A four-state model of the Ge–N π bond order in GeN⁻, bounded by hand

GeN⁻ has a bond of 1.68 Å, with z pointing from Ge to N. Take the Coulomb Hamiltonian Ĥ of 10 electrons (30 more are frozen) in 8 orbitals: 8σ² 9σ² 10σ² 4π⁴ of Hartree–Fock (RHF) in aug-cc-pVDZ, and the 3 virtual combinations closest to the STO-3G space. A is the Ge–N π bond order, ½(u†v + v†u) summed over spin, for their atomic p_x orbitals u and v. Atomic orbitals are the valence STO-3G functions, projected on the active orbitals and Löwdin-orthogonalized.

Keep only the RHF determinant Φ and the normalized parts 4π² → 5π² of ĤΦ, 4π → 5π of AΦ and 10σ 4π → 5π 11σ of ĤΦ. In that order, rounding defines a finite model. With rows separated by semicolons, the energy above Φ's, in 0.01 Eh, is
H = [0, 24, 0, 19; 24, 91, 7, 23; 0, 7, 37, 3; 19, 23, 3, 117],
and A = 0.9674 + 0.01B, with
B = [0, 0, 18, 0; 0, −97, 9, 0; 18, 9, −97, 0; 0, 0, 0, −48].
Enclose ⟨B⟩ in the lowest eigenvector ψ of H, whose eigenvalue is E₀. Bounds are rounded outwards.

The bounds on s² and 2sΔ, and the second proof's energy U, are rounded up before they are used. Widths and the percentage come from the printed numbers.

Without its first row and column, H has Gershgorin discs that start at 91 − 7 − 23 = 61, 37 − 7 − 3 = 27 and 117 − 23 − 3 = 91. By interlacing, its second eigenvalue is at least β = 27. The discs of B give −124 ≤ B ≤ 18. A trial vector with mean energy U and variance σ² is within an angle of ψ whose sine s obeys s² ≤ σ²/(σ² + (β − U)²). If B has mean b and variance Δ² in it, splitting ψ along and across it gives b − 2sΔ − s²(b + 124) ≤ ⟨B⟩ ≤ b + 2sΔ + s²(18 − b).

Φ itself has U = b = 0, σ² = 24² + 19² = 937 and Δ² = 18² = 324. So s² ≤ 937/(937 + 27²) ≈ 0.563, 2sΔ ≤ 27.1, and ⟨B⟩ lies in [−97, 38].

First-order perturbation theory gives (1, −24/91, 0/37, −19/117), and 20 times that rounds to v = (20, −5, 0, −3). Then v·v = 434, Hv = (−177, −44, −44, −86) and Bv = (0, 485, 315, 144), so U = −3062/434 ≈ −7.0553, σ² = 42597/434 − U² ≈ 48.373, b = −2857/434 ≈ −6.583 and Δ² = 355186/434 − b² ≈ 775.1. So s² ≤ 48.373/(48.373 + 34.055²) ≈ 0.0401, 2sΔ ≤ 11.2, and ⟨B⟩ lies in [−23, 6].

Correcting each entry but the first by its residual over H_ii − U gives (20, −5 + 79.3/98.1, 44/44.1, −3 + 107.2/124.1), and 5 times that rounds to v = (100, −21, 5, −11). Then v·v = 10587, Hv = (−713, 271, 5, 145) and Bv = (90, 2082, 1126, 528), so U = −78561/10587 ≈ −7.42052, σ² = 602860/10587 − U² ≈ 1.8794, b = −34900/10587 ≈ −3.296 and Δ² = 5889484/10587 − b² ≈ 545.4. So s² ≤ 1.8794/(1.8794 + 34.421²) ≈ 0.00159, 2sΔ ≤ 1.87, and ⟨B⟩ lies in [−5.4, −1.3].

A second proof needs no gap. If H + λB − L is positive, its mean in ψ gives λ⟨B⟩ ≥ L − E₀ ≥ L − U, with U = −7.42 from the last v. Each L is just under the lowest eigenvalue of H + λB, found numerically, at the best of 12 round λ of each sign. For λ = 0.05 and L = −7.65 that matrix is [7.65, 24, 0.9, 19; 24, 93.8, 7.45, 23; 0.9, 7.45, 39.8, 3; 19, 23, 3, 122.25]. Eliminating from the last row up, exactly but shown rounded, leaves [4.697, 20.4254, 0.4337; 20.4254, 89.4728, 6.8856; 0.4337, 6.8856, 39.7264], then [4.6923, 20.3502; 20.3502, 88.2794], and finally 4.6923 − 20.3502²/88.2794 ≈ 0.001. All pivots are positive, so ⟨B⟩ ≥ (−7.65 + 7.42)/0.05 = −4.6.

For λ = −0.05 and L = −7.258 that matrix is [7.258, 24, −0.9, 19; 24, 103.108, 6.55, 23; −0.9, 6.55, 49.108, 3; 19, 23, 3, 126.658]. Eliminating from the last row up, exactly but shown rounded, leaves [4.4078, 20.5498, −1.35; 20.5498, 98.9314, 6.0052; −1.35, 6.0052, 49.0369], then [4.3706, 20.7151; 20.7151, 98.196], and finally 4.3706 − 20.7151²/98.196 ≈ 0.0007. All pivots are positive, so ⟨B⟩ ≤ (−7.258 + 7.42)/(−0.05) = −3.24.

The second proof's interval is 3.0 times narrower than the first proof's best. Together they put ⟨B⟩ in [−4.6, −3.24], and this model's ⟨A⟩ in [0.9214, 0.935]. Diagonalization (uncertified) gives E₀ = −7.437, a second eigenvalue of 36.3 against β = 27, and ⟨B⟩ = −3.897, of whose size the width is 35%. With all ¹A₁ states of these orbitals, ⟨A⟩ would be 0.897; the bounds cover neither the truncation nor the rounding.